Five particles with a nuclear force without exchange: the lowest level of each permutation symmetry

Five particles of equal mass move in the three-dimensional continuum at zero total momentum, with H = Σpᵢ²/2m + Σv(rᵢⱼ) over 10 pairs and v(r) = −32 exp(−(r/2)²). Units are MeV and fm, with ħ²/m = 41.47. Functions of their positions are sorted by Young diagrams, from the symmetric [5] to the antisymmetric [1,1,1,1,1]. Bound the bottom E of the spectrum for each diagram with at most four columns (as spin and isospin require of nucleons). Which orderings follow?

Bounds are rounded outwards (lower ones down, upper ones up). Gaps come from the printed numbers.

Pairs. At zero total momentum H is the sum over pairs of ap² + v with a = 82.94/5 (Hall–Post), so an even pair is above that operator's lowest even level, and an odd pair above its lowest odd one (0 if there is none). These are at least −5.972 and 0. On average, even pairs outnumber odd ones by the diagram's content, Σ(column − row).
Stars. H is also half the sum, over each choice of a central particle, of the others moving independently around it in ap² + v with a = 41.47/4 (Lévy-Leblond). They must fill its levels as if each column of the diagram were one kind of fermion. Let Fₙ be the sum of the lowest n states; labels such as 1p count the levels within a partial wave. A column of length n then contributes [(5 − n)Fₙ + nFₙ₋₁]/2. The lowest states are at or above −9.893 (1s) and −0.109 (1p ×3).
diagram | content | even, odd pairs | pairs: E ≥
[4,1] | 5 | 7.5, 2.5 | −44.79
[3,2] | 2 | 6, 4 | −35.84
[3,1,1] | 0 | 5, 5 | −29.86
[2,2,1] | −2 | 4, 6 | −23.89
[2,1,1,1] | −5 | 2.5, 7.5 | −14.93
[1,1,1,1,1] | −10 | 0, 10 | 0
Stars beat pairs for none of these; for [1,1,1,1,1] they give 2.5 F₄ ≥ −25.55.

Upper bounds come from one determinant for each column, a product that has exactly that symmetry because the columns fill nested sets of oscillator orbitals, the lowest being exp(−r²/2s), filled in the order x, y, z, xx, xy, xz, yy, …. With Q quanta, their internal kinetic energy is 41.47(Q + 6)/2s, and their potential energy is a sum of Talmi integrals Iₖ, the means of v in the densities r²ᵏ exp(−r²/2s). The gap to the best lower bound is relative to the size of the lower bound. Where no s binds, separated particles give 0.
diagram | Q | ⟨V⟩ | s | E ≤ | gap
[4,1] | 1 | (15/2)I₀ + (5/2)I₁ | 1.7 | −27.18 | 39%
[3,2] | 2 | (23/4)I₀ + (7/2)I₁ + (3/4)I₂ | 2.31 | −4.41 | 88%
[3,1,1] | 2 | 5I₀ + 5I₁ | 2.29 | −2.23 | 93%
[2,2,1] | 3 | (7/2)I₀ + (11/2)I₁ + I₂ | – | 0 | –
[2,1,1,1] | 3 | (5/2)I₀ + (15/2)I₁ | – | 0 | –
[1,1,1,1,1] | 5 | (81/8)I₁ − (11/4)I₂ + (21/8)I₃ | – | 0 | –

What follows. The bounds order 5 of the 15 pairs of diagrams: [4,1] is below [2,2,1], [2,1,1,1] and [1,1,1,1,1]; [3,2] and [3,1,1] are below [1,1,1,1,1].